Bose–Hubbard model on the triangular superlattice at filling 1/4

Each site of the infinite triangular superlattice (a triangular lattice with A on one of its three sublattices and B on the others) holds any number of bosons, n = b†b. An A site (1/3 of all) has 6 AB bonds, and a B site has 3 AB bonds and 3 BB bonds.
H = −Σ_AB K_ij − 3 Σ_BB K_ij + Σ u_i, with K_ij = b_i†b_j + h.c. and u = 4n(n − 1), to which B sites add 4n.
Bound e, the lowest energy per site at mean density ⟨n⟩ = 1/4.

Bounds and percentage ranges are rounded outwards (lower ends down, upper ends up). Gaps and other percentages come from the printed numbers.

Anderson's bound writes H as a sum of overlapping cluster Hamiltonians h, each at least its lowest level. A chemical potential handles the density: replacing u by v = u + 7n shifts e by 1.75. Each h conserves N = Σ n, so small N can be diagonalized (levels at or near the minimum are rounded down, to certified floors). For the tail of large N, h is bounded by a sum of one-site floors, since ±K_ij ≤ n_i + n_j.
An AB bond, from A to B, has h = −K₁₂ + (1/6)v₁ + (1/12)v₂. On |0, 2⟩, |1, 1⟩, |2, 0⟩ it is [5/2, −√2, 0; −√2, 25/12, −√2; 0, −√2, 11/3]. For N = 0…2 the lowest levels are 0, 0.034, 0.471. For whole n the floor is (2/3)n² − 0.5n ≥ 0.2n − 1/30 on A and (1/3)n² − (5/12)n ≥ 0.2n − 17/60 on B, so h ≥ 0.2N − 19/60, which is at least 0.0833 from N = 2 on.
A BB bond has h = −3K₁₂ + ¼(v₁ + v₂). On |1, 1⟩, |2, 0⟩ (symmetrized) it is [11/2, −6; −6, 15/2]. For N = 0…2 the lowest levels are 0, −0.2501, 0.417. For whole n the floor is n² − 1.25n ≥ 2n − 2.5 on each end, so h ≥ 2N − 5, which is at least 1 from N = 3 on.
So e ≥ −1.75 + 2 × 0 − 0.2501 ≥ −2.001.

For the star of bonds around an A site, let h be 0.08u + 0.45n at the centre, plus the mean of 0.02u + 0.2n − 0.42K over its 6 AB neighbours. For N = 0…2 the lowest levels are 0, −0.016, −0.0246. For whole n the floor is 0.32n² − 0.29n ≥ 0 on the centre and (1/75)n² − (11/300)n ≥ −7/300 on each of 6 tips, so h ≥ −0.14 for all N.
For the star of bonds around a B site, let h be 0.64u + 3.7n at the centre, plus the mean of 0.46u + 3.01n − 2.79K over its 3 AB neighbours, plus the mean of 0.35u + 2.67n − 4.5K over its 3 BB neighbours. For N = 0…4 the lowest levels are 0, −0.2059, −0.202, −0.014, 0.344, and none is below 0.868 from there to N = 8. For whole n the floor is 2.56n² − 3.59n ≥ 0.9n − 1.93 on the centre, (46/75)n² − 0.54n ≥ 0.9n − 62/75 on each of 3 tips and (7/15)n² − 0.61n ≥ 0.9n − 173/150 on each of 3 tips, so h ≥ 0.9N − 7.87, which is at least 0.23 from N = 9 on.
The stars add up to H with u replaced by u + 6.47n, so e ≥ −1.6175 + 1/3 × (−0.14) + 2/3 × (−0.2059) ≥ −1.802.

Trial states bound e from above. The best Gutzwiller product of one-site states that was found has probabilities P(0), P(1), … ≈ 0.805, 0.186, 0.009, <0.001, … with |⟨b⟩| = 0.45 on A, and 0.748, 0.232, 0.019, 0.001, <0.001, … with |⟨b⟩| = 0.52 on B. From its unrounded amplitudes, on-site energy 0.8678 and hopping −2.5347 give e ≤ −1.666. Products of clusters of 2 and 1 sites, holding 1/3 of the BB bonds, give −1.669. Those of 3 and 1 sites, holding 4/9 of the BB bonds, give −1.669. Those of 4 and 1 sites, holding 1/3 of the AB bonds and 4/9 of the BB bonds, give −1.671.

In the table, a cluster's bonds first have equal weights within a class, each with its share of its ends. Then each u, n and bond gets its own weight. The chemical potential is optimized for every entry. Sectors up to the listed N are certified one by one, on symmetric states, which hold the lowest level by Perron–Frobenius. A star's rim is the bonds among its tips. Gaps from the reweighted bounds to −1.671 are relative to T = 2.53, the size of the hopping energy in the cluster product.
clusters | sites | N ≤ | states in the largest sector | e ≥ (equal) | e ≥ (reweighted) | gap | seconds
bonds | 2, 2 | 24 | 25 | −2.001 | −1.857 | 7.4% | 0.2
triangles | 3 | 5 | 12 | −1.857 | −1.857 | 7.4% | 0.04
two triangles on one bond | 4, 4 | 6 | 50 | −1.856 | −1.846 | 6.9% | 0.2
stars | 7, 7 | 10 | 678 | −1.788 | −1.761 | 3.6% | 0.4
stars with their rims | 7, 7 | 10 | 1506 | −1.767 | −1.761 | 3.6% | 0.9

Once averaged over the lattice's symmetries, a state has the same ⟨n⟩, ⟨u⟩ and ⟨K⟩ throughout each class, and reweighting exploits that. The optimum of the equally weighted stars has these uncertified averages:
part | averages | its best share of the class's u or K
α: 1 A site of degree 6 | ⟨n⟩ = 0.12, ⟨u⟩ = 0.00 | 0.08
β: 6 B sites of degree 1 | ⟨n⟩ = 0.15, ⟨u⟩ = 0.59 | 0.02
6 AB bonds α–β | ⟨K⟩ = 0.26 | 0.07
γ: 1 B site of degree 6 | ⟨n⟩ = 0.32, ⟨u⟩ = 1.43 | 0.63
δ: 3 A sites of degree 1 | ⟨n⟩ = 0.22, ⟨u⟩ = 0.04 | 0.92
ε: 3 B sites of degree 1 | ⟨n⟩ = 0.33, ⟨u⟩ = 1.47 | 0.35
3 AB bonds γ–δ | ⟨K⟩ = 0.53 | 0.93
3 BB bonds γ–ε | ⟨K⟩ = 0.65 | 1.00
After reweighting, ⟨u⟩ = 0.03 on A sites, ⟨u⟩ = 1.20 on B sites, ⟨K⟩ = 0.46 on AB bonds and ⟨K⟩ = 0.55 on BB bonds. Leaving the weights of n, of u or of the bonds unoptimized gives −1.764, −1.763 or −1.763. With all weights free, also making equivalent sites agree on every P(n) up to n = 4 adds nothing visible. Thus −1.761 ≤ e ≤ −1.671, and the Gutzwiller bound is too high by 0.19% to 3.8% of T.

With the hopping scaled by s, using reweighted stars:
s | e ≥ | Gutzwiller e ≤ | its largest |⟨b⟩|
1/4 | −0.087 | −0.050 | 0.53
1/2 | −0.529 | −0.463 | 0.54
3/4 | −1.126 | −1.043 | 0.50
5/4 | −2.410 | −2.307 | 0.53
3/2 | −3.065 | −2.955 | 0.54
2 | −4.385 | −4.267 | 0.55
As e is concave in s, the true hopping energy at s = 1 is at least (−4.385 + 1.671)/1 = −2.714 and at most (−1.671 + 0.529)/0.5 = −2.284.